Lattice gas on the star lattice, with a hard core, V₄ and V₅

The infinite star lattice has sites (0,−5), (−5,0), (5,0), (3,1), (1,3), (0,5), repeated with periods (4,4) and (−4,8), with metric R² = x² + xy + y². Each site has an occupation n = 0 or 1, and H = Σ V nᵢnⱼ, counting each pair once, with couplings labelled by symmetry class. No two particles may form a pair of class 1, 2 or 3.

class | R² | example | pairs per site
1 | 3 | (5,0) to (3,1) | 1
2 | 4 | (3,1) to (1,3) | 1/2
3 | 13 | (5,0) to (1,3) | 2
4 | 25 | (5,0) to (0,5) | 1
5 | 27 | (7,0) to (1,3) | 1

Bound the least energy per site E₀ at each density θ from 0 to close packing, for (V₄, V₅) = (4, 1), (−4, 3), (2, −1) and (−20, 7).

With spatial averages θ = ⟨n⟩ and P = ⟨nᵢnⱼ⟩, the energy per site is E = V₄P₄ + V₅P₅. An inequality that holds in every state of a small cluster can be averaged over all the cluster's symmetry images. That makes it a linear constraint on these moments in any configuration, periodic or not. Below, a, b, c, … are the values on a cluster's sites, in order, and brackets give the classes of their pairs. Coexisting domains of two structures attain the chord between their points (θ, E). Kanamori's method proves a chord to be E₀ by writing E minus the chord as a sum of nonnegative terms.

For (4, 1), E = 4P₄ + P₅. A search of periodic cells suggests these structures, with moments (θ, P₄, P₅):
I: the empty lattice; (0, 0, 0); E = 0
II: particles only where x + 2y ≡ 2 mod 6 (6-site cell); (1/6, 0, 0); E = 0
III: particles only where 7x + y ≡ 1, 5, 19, 23 mod 24 (36-site cell); (2/9, 0, 1/9); E = 1/9
IV: particles only where 4x − y ≡ 1, 5, 19, 23, 28, 44 mod 48 (24-site cell); (1/4, 1/6, 1/4); E = 11/12

Chord I–II is exact, as E = 4P₄ + P₅ ≥ 0.
On the 6-site cluster a (4,−3), b (4,−1), c (5,0), d (7,0), e (3,1), f (1,3) [ab, ac, ae, bc, bd, be, bf, cd, ce, cf, de, ef excluded; ad, af, df in class 5], the integer N = a+b+c+d+e+f has ⟨N⟩ = 6θ and ⟨N²⟩ = 6θ + 6P₅, so (N−1)(N−2) ≥ 0 gives L₁ = 1 − 6θ + 3P₅ ≥ 0.
Chord II–III is exact, as E − (2θ − 1/3) = (1/3)L₁ + 4P₄ ≥ 0.
On the 5-site cluster a (4,−1), b (5,0), c (7,0), d (3,1), e (1,3) [ab, ac, ad, ae, bc, bd, be, cd, de excluded; ce in 5], N = a+b+c+d+e has ⟨N⟩ = 5θ and ⟨N²⟩ = 5θ + 2P₅, so (N−1)(N−2) ≥ 0 gives L₂ = 1 − 5θ + P₅ ≥ 0.
On a (1,−4), b (3,−4), c (−1,−3), d (4,−3), e (−3,−1), f (4,−1), g (5,0), k (−4,1), l (3,1), m (−4,3), o (1,3), p (−3,4), r (−1,4), s (−5,5), t (0,5), add these lines, whose means follow the arrows:
  −(a + c + d + k) − 2(f + m) − 3(g + s) − 4(l + o + p + r) − 6t → −36θ
  3(gt + st) + ak + cd − (fr + mo) → 6P₄
  ft + mt − (bg + es) → 0, in a further class 6, with R² = 28
  al + am + bk + cf + cp + de − (fp + lm) − 2(dr + ko) → 0, in a further class 7, with R² = 39
Over 220 allowed states the least sum is −8, so L₃ = 4 − 18θ + 3P₄ ≥ 0.
Chord III–IV is exact, as E − (29θ − 19/3) = L₂ + (4/3)L₃ ≥ 0.
On (7,0), (1,3) [in class 5], L₄ = ⟨b(1−a)⟩ = θ − P₅ ≥ 0.
Also 1/4 − θ = (1/4)L₂ + (1/4)L₄, so IV is close-packed.

So at chemical potential μ the ground state has θ = 1/6 for 0 < μ < 2 and θ = 2/9 for 2 < μ < 29. A linear program at fixed θ also bounds E₀, starting from the range that the one-site moment leaves each term alone (Fréchet's inequalities). The table gives its bound at the θ of II, III and IV as larger clusters are admitted, and the worst gap there, relative to |E| = 11/12 of IV.

θ | 1/6 | 2/9 | 1/4 | gap
each term alone (Fréchet) | 0 | 0 | 0 | 100%
plus L on ≤ 5 sites | 0 | 1/9 | 1/4 | 73%
plus L on ≤ 6 sites | 0 | 1/9 | 1/4 | 73%
plus L on ≤ 15 sites | 0 | 1/9 | 11/12 | 0

For (−4, 3), E = −4P₄ + 3P₅. The candidates are:
I: θ = 0, E = 0
V: particles only at (7,−7), (−8,−3), (−4,3), (1,3), (11,4), (1,8), with periods (20,−4), (4,16) (42-site cell); (1/7, 1/7, 0); E = −4/7
VI: particles only at (1,−4), (−8,−3), (7,0), (−4,3), (1,3), (7,5), (1,8), with periods (16,−8), (4,16) (36-site cell); (7/36, 1/6, 1/18); E = −1/2
VII: particles only at (−4,−9), (1,−9), (7,−7), (12,−7), (−9,−4), (1,−4), (7,0), (−9,1), (−4,1), (1,3), (7,5), (−7,7), (12,7), (1,8), (−7,12), (7,12), with periods (24,0), (0,24) (72-site cell); (2/9, 7/36, 1/9); E = −4/9
VIII: particles only at (−1,−3), (4,−3), (7,0), (−4,3), (1,3), (1,8), with periods (8,8), (−8,16) (24-site cell); (1/4, 1/4, 1/4); E = −1/4

On (5,0), (0,5) [in class 4], L₅ = ⟨b(1−a)⟩ = θ − P₄ ≥ 0.
Chord I–V is exact, as E + 4θ = 4L₅ + 3P₅ ≥ 0.
On a (1,−4), b (−1,−3), c (−3,−1), d (4,−1), e (−5,0), f (−4,1), g (3,1), k (−4,3), l (1,3), m (−3,4), o (−1,4), p (−5,5), r (0,5), add:
  2(k + m + p) − 2(b + g) → 2θ
  −2(af + do + ep + pr) − 4(cm + kl) → −16P₄
  2(bk + fo + gm) → 6P₅
  2(ag + bd) − 2(bm + gk) → 0, in class 7
  2bg − (am + dk) → 0, in a further class 8′, with R² = 48
Over 136 allowed states the least sum is −2, so L₆ = 1 + θ − 8P₄ + 3P₅ ≥ 0.
On a (5,−5), b (1,−4), c (3,−4), d (−1,−3), e (4,−3), f (−3,−1), g (4,−1), k (5,0), l (7,0), m (−4,1), o (3,1), p (−4,3), r (1,3), s (−3,4), t (−1,4), u (0,5), add:
  −(g + o) → −2θ
  −(ak + co + gt + ku) − 2(bm + de + fs + pr) → −12P₄
  2er + bg + cf + el + lr + mt + os → 8P₅
  bo + gs − (al + lu) → 0, in class 7
  af + mu − (cl + lt) → 0, in a further class 8, with R² = 48
Over 324 allowed states the least sum is −2, so L₇ = 1 − θ − 6P₄ + 4P₅ ≥ 0.
Chord V–VI is not proved: E − ((18/13)θ − 215/273) = (5/39)L₁ + (2/91)L₆ + (58/91)L₇ ≥ 0 falls 5/273 short, at moments (4/21, 1/6, 1/21) for which no structure was found.
Chord VI–VII is not proved: E − (2θ − 19/21) = (1/3)L₁ + (2/7)L₆ + (2/7)L₇ ≥ 0 falls 1/63 short.
Chord VII–VIII is exact, as E − (7θ − 2) = (3/2)L₂ + (1/2)L₆ ≥ 0.

For (2, −1), E = 2P₄ − P₅. The candidates are:
I: θ = 0, E = 0
IX: particles only at (4,−3), (7,0), (1,3), with periods (12,0), (0,12) (18-site cell); (1/6, 0, 1/6); E = −1/6
X: particles only at (0,−5), (4,−3), (−8,−1), (7,0), (−4,1), (1,3), (9,4), (−1,9), with periods (16,−8), (4,16) (36-site cell); (2/9, 0, 1/6); E = −1/6
IV: θ = 1/4, E = 1/12

Chord I–IX is exact, as E + θ = L₄ + 2P₄ ≥ 0.
On a (1,−4), b (−1,−3), c (−3,−1), d (4,−1), e (−4,1), f (3,1), g (−4,3), k (1,3), l (−3,4), m (−1,4), add:
  a + d + g + l − 2(c + k) → 0
  2(cl + gk) + ae + dm → 6P₄
  −2em − 3(bg + fl) − 4ad → −12P₅
  2ck − (al + dg) → 0, in class 8′
Over 60 allowed states the least sum is −2, so L₈ = 1 + 3P₄ − 6P₅ ≥ 0.
Chord IX–X is exact, as E + 1/6 = (1/6)L₈ + (3/2)P₄ ≥ 0.
Chord X–IV is exact, as E − (9θ − 13/6) = (1/2)L₃ + (1/6)L₈ ≥ 0.
So θ = 1/6 for −1 < μ < 0 and θ = 2/9 for 0 < μ < 9.

For (−20, 7), E = −20P₄ + 7P₅. The candidates are:
I: θ = 0, E = 0
V: θ = 1/7, E = −20/7
VIII: θ = 1/4, E = −13/4

Chord I–V is exact, as E + 20θ = 20L₅ + 7P₅ ≥ 0.
Chord V–VIII is exact, as E − (−(11/3)θ − 7/3) = (4/3)L₅ + (7/3)L₆ ≥ 0.
So θ = 1/7 for −20 < μ < −11/3.

The searches whose results were kept took 0.3 s, with candidate clusters and inequalities already listed.